Bounds on the spin states of ions of spin 1/2 and 1 joined by a ligand at 150°

The cluster has five orbitals and seven electrons, with model parameters in eV:
- ion A: orbital d₁ at ε = −1; U = 4
- ligand L: orbitals x and y at ε = −6; U = 4, J = 1.2
- ion B: orbitals d₁ and d₂ at ε = −3.4; U = 4, J = 0.8
Each atom has Σ εᵢnᵢ + U Σ nᵢ↑nᵢ↓, plus Kanamori's (U − 5J/2)nᵢnⱼ − 2J Sᵢ·Sⱼ + J(c†ᵢ↑c†ᵢ↓cⱼ↓cⱼ↑ + h.c.) for each pair of its orbitals. The hopping −t Σσ (c†ᵢσ cⱼσ + h.c.) has t = 1.16 for A(d₁)–L(x); t = −1.16 for B(d₁)–L(x); t = 0.31 for A(d₁)–L(y) and B(d₁)–L(y).

E(S) is this finite model's lowest energy with total spin S, measured from −18.2 eV, the rounded minimum without hopping. Which spin is lowest, and how much of the Hilbert space does a proof need?

Bounds are rounded outwards (lower ones down, upper ones up, after a tiny safety margin that can shift even round values). Unless stated otherwise, differences and percentages come from the printed numbers.

Write n(s) for an atom with n electrons and spin s. The atomic multiplets used below are
- A: 0(0) at 0; 1(1/2) at −1; 2(0) at 2
- L: 2(1) at −11.6; 2(0) at −9.2 and −6.8; 3(1/2) at −12; 4(0) at −12
- B: 1(1/2) at −3.4; 2(1) at −5.2; 2(0) at −3.6; 3(1/2) at −2.2

Sort the states of spin S into classes by the multiplet on each atom. If a state's parts have lengths xₖ, then ⟨H⟩ ≥ Σ fₖxₖ² − 2Σ τₖₗxₖxₗ, where fₖ is class k's atomic energy and τₖₗ, for l < k, is the norm of the hopping between two classes. So this comparison matrix's lowest eigenvalue bounds E(S) from below. H also conserves the parity of the electron count in each of {A(d₁), L(x), L(y), B(d₁)} and B(d₂), so each parity sector can have its own matrix, and E(S) is at least the least of their bounds. Numerically a lowest state lies in (even, odd) for S = 1/2 and 3/2. There the matrix has 10 classes for S = 1/2 and four classes for S = 3/2.

class | A L B | f | τ to earlier rows, S = 1/2 | τ to earlier rows, S = 3/2 | x² at the bound, S = 1/2 | true weight
1 | 1(1/2) 4(0) 2(1) | 0 | – | – | 0.604 | 0.752
2 | 1(1/2) 4(0) 2(0) | 1.6 | – | no such state | 0.053 | 0.001
3 | 1(1/2) 3(1/2) 3(1/2) | 3 | 1.20 to 1, 1.20 to 2 | 1.20 to 1 | 0.183 | 0.113
4 | 2(0) 3(1/2) 2(1) | 3 | 1.20 to 1 | 1.20 to 1 | 0.098 | 0.107
5 | 0(0) 4(0) 3(1/2) | 4 | 1.70 to 3 | no such state | 0.020 | 0.010
6 | 2(0) 3(1/2) 2(0) | 4.6 | 1.20 to 2 | no such state | 0.010 | 0.001
7 | 2(0) 4(0) 1(1/2) | 4.8 | 1.47 to 4, 0.849 to 6 | no such state | 0.008 | 0.006
8 | 2(0) 2(1) 3(1/2) | 6.4 | 1.20 to 3, 0.600 to 4, 1.04 to 6 | 1.20 to 3, 1.20 to 4 | 0.011 | 0.0005
9 | 2(0) 2(0) 3(1/2) | 8.8 | 1.20 to 3, 1.04 to 4, 0.600 to 6 | no such state | 0.008 | 0.006
10 | 2(0) 2(0) 3(1/2) | 11.2 | 1.20 to 3, 1.04 to 4, 0.600 to 6 | no such state | 0.005 | 0.003

With their entries unrounded, the matrices' lowest eigenvalues are at least −1.146 and −0.839. Next, keep all states below a cut in f. Alone they give an upper bound. Keeping their coupling to the rest, whose own block is replaced by floors from its comparison matrix, gives a lower bound. For S = 1/2 the cuts keep 1, 3, 22, 33 and 38 of 40 states. The last row is a verified diagonalization, and the others took 0.1 s in all.

method | E(1/2) | E(3/2)
classes by charge alone | ≥ −1.458 | ≥ −0.855
classes by multiplet | ≥ −1.355 | ≥ −0.855
classes by multiplet and parity | ≥ −1.146 | ≥ −0.839
cut at 1 eV | [−1.146, 0.001] | [−0.839, 0.001]
cut at 3 eV | [−1.146, 0.001] | [−0.839, 0.001]
cut at 6 eV | [−0.913, −0.826] | [−0.785, −0.765]
cut at 10 eV | [−0.913, −0.877] | [−0.785, −0.784]
cut at 16 eV | [−0.913, −0.912] | [−0.785, −0.784]
all states | [−0.9126, −0.9125] | [−0.7845, −0.7844]

For S = 1/2 the multiplet bound in the sector shown misses the last row's upper end by 0.2335 eV, or 26% of |E(1/2)|, which measures the gain from hopping. Making the true state's couplings between classes all negative accounts for 0.2% of the unrounded slack; that part is interference around loops of classes. The ground state is a doublet, and the quartet is 128.0 to 128.2 meV higher. Given its upper bound, the rows down to classes by charge alone already exclude the other spin shown.

With every hopping scaled, the bound by multiplet and parity and a numerical eigenvector give these brackets.

factor | E(1/2) | E(3/2) | width/|E(1/2)|
0.25 | [−0.0612, −0.0598] | [−0.05945, −0.05904] | 2.3%
0.5 | [−0.257, −0.236] | [−0.2309, −0.2254] | 8.9%
1.5 | [−2.586, −1.938] | [−1.676, −1.515] | 33%
2 | [−4.366, −3.198] | [−2.642, −2.337] | 37%